Spectral gap of a quantum graph with twelve vertices and 17 wires

The wires are AC, BC, BD, DJ, FG, FI of length 1; BE, DG, EH, HI of length 2; AB, AI, BI, EK of length 3; CF, FH, GL of length 4. The Hamiltonian is −d²/dx², with ψ continuous and outgoing slopes that add up to zero at each vertex, so λ₁ = 0. Bound the gap λ₂. Which wire's length matters most?

Bounds are rounded outwards (lower ones down, upper ones up). Percentages and ratios come from the printed bounds.

Cutting DJ, EK or GL disconnects the graph, so rearrangement compares it only with an interval of the same length 38 (Nicaise): λ₂ ≥ π²/1444 ≥ 0.00683.

From above, take ψ linear on each wire, with A = −1, B = −1, C = −1, D = 1, E = −4, F = 1, G = 4, H = −2, I = 0, J = 1, K = −7, L = 12.

wire | ℓ | ∫ψ′² | ∫ψ | ∫ψ²
AB | 3 | 0 | −3 | 3
AC | 1 | 0 | −1 | 1
AI | 3 | 1/3 | −3/2 | 1
BC | 1 | 0 | −1 | 1
BD | 1 | 4 | 0 | 1/3
BE | 2 | 9/2 | −5 | 14
BI | 3 | 1/3 | −3/2 | 1
CF | 4 | 1 | 0 | 4/3
DG | 2 | 9/2 | 5 | 14
DJ | 1 | 0 | 1 | 1
EH | 2 | 2 | −6 | 56/3
EK | 3 | 3 | −33/2 | 93
FG | 1 | 9 | 5/2 | 7
FH | 4 | 9/4 | −2 | 4
FI | 1 | 1 | 1/2 | 1/3
GL | 4 | 16 | 32 | 832/3
HI | 2 | 2 | −2 | 8/3
all | 38 | 599/12 | 3/2 | 1322/3

With its mean removed, λ₂ ≤ (599/12)/(1322/3 − (3/2)²/38) = 22762/200917 ≤ 0.1133.

On all such functions, ∫ψ′² − 0.111∫ψ² has the diagonal (1.408, 2.797, 2.028, 2.352, 1.074, 2.13, 1.491, 0.954, 1.834, 0.963, 0.2223, 0.102) and the off-diagonals −1.0185 for ℓ = 1, −0.537 for ℓ = 2, −0.3888 for ℓ = 3 and −0.324 for ℓ = 4. Of its pivots 1.41, 2.69, 0.663, 1.60, 0.767, 1.89, 0.610, 0.251, −16.8, 0.555, 0.092, 0.0018, one is negative, so these functions' gap exceeds 0.111. The rest of a general ψ vanishes at the vertices, adds its energy without a cross term, and costs at least π²/16. By Cauchy–Schwarz, 1/λ₂ ≤ 1/0.111 + 16/π², so λ₂ ≥ 0.09407. Dividing the wires into equal elements, the same two arguments give:

length | nodes | lower | upper | width/upper | time
1 | 33 | 0.0998 | 0.1010 | 1.2% | 3 ms
1/2 | 71 | 0.10003 | 0.10030 | 0.27% | 6 ms
1/4 | 147 | 0.100070 | 0.100135 | 0.065% | 20 ms
1/8 | 299 | 0.100079 | 0.100096 | 0.017% | 90 ms

On a wire of length ℓ, a solution of energy k² is fixed by its end values, which allows an exact count. The number of levels below k² is Σ⌊kℓ/π⌋ plus the number of negative Gaussian pivots of the vertex matrix with diagonal Σ cot kℓ and off-diagonals −1/sin kℓ.

Here every kℓ is below π, so only the pivots count.

k | pivots, A to L | count
0.31635 | 4.49, 8.57, 2.17, 5.18, 2.53, 6.00, 2.02, 0.967, −38.6, 1.79, 0.314, 5.6×10⁻⁵ | 1
0.31636 | 4.49, 8.57, 2.17, 5.18, 2.53, 6.00, 2.02, 0.966, −38.6, 1.79, 0.314, −1.8×10⁻⁵ | 2

The count alone gives 0.1000773 ≤ λ₂ ≤ 0.1000837, and its lower bound is 15 times the first one. The elements' best lower bound is sharper, so in all 0.100079 ≤ λ₂ ≤ 0.1000837.

Shortening a wire cannot lower λ₂. Here each in turn loses a length of 1/2.

wire | trial ψ at its vertices | new λ₂ ≥ | new λ₂ ≤ | change of midpoint
GL | 4, 12 | 0.11312 | 0.11313 | +13%
BE | −1, −4 | 0.10264 | 0.10265 | +2.6%
DG | 1, 4 | 0.10280 | 0.10281 | +2.7%
EK | −4, −7 | 0.10348 | 0.10349 | +3.4%
FG | 1, 4 | 0.10727 | 0.10728 | +7.2%
FH | 1, −2 | 0.10082 | 0.10083 | +0.74%
BD | −1, 1 | 0.10300 | 0.10301 | +2.9%
CF | −1, 1 | 0.10033 | 0.10034 | +0.25%
EH | −4, −2 | 0.10183 | 0.10185 | +1.8%
HI | −2, 0 | 0.10092 | 0.10093 | +0.84%
AI | −1, 0 | 0.10017 | 0.10018 | +0.09%
BI | −1, 0 | 0.10018 | 0.10019 | +0.10%
FI | 1, 0 | 0.10252 | 0.10253 | +2.4%
AB | −1, −1 | 0.10019 | 0.10020 | +0.11%
AC | −1, −1 | 0.10018 | 0.10019 | +0.10%
BC | −1, −1 | 0.10019 | 0.10020 | +0.11%
DJ | 1, 1 | 0.10012 | 0.10013 | +0.04%

Among these, the largest rise is 13%, for GL.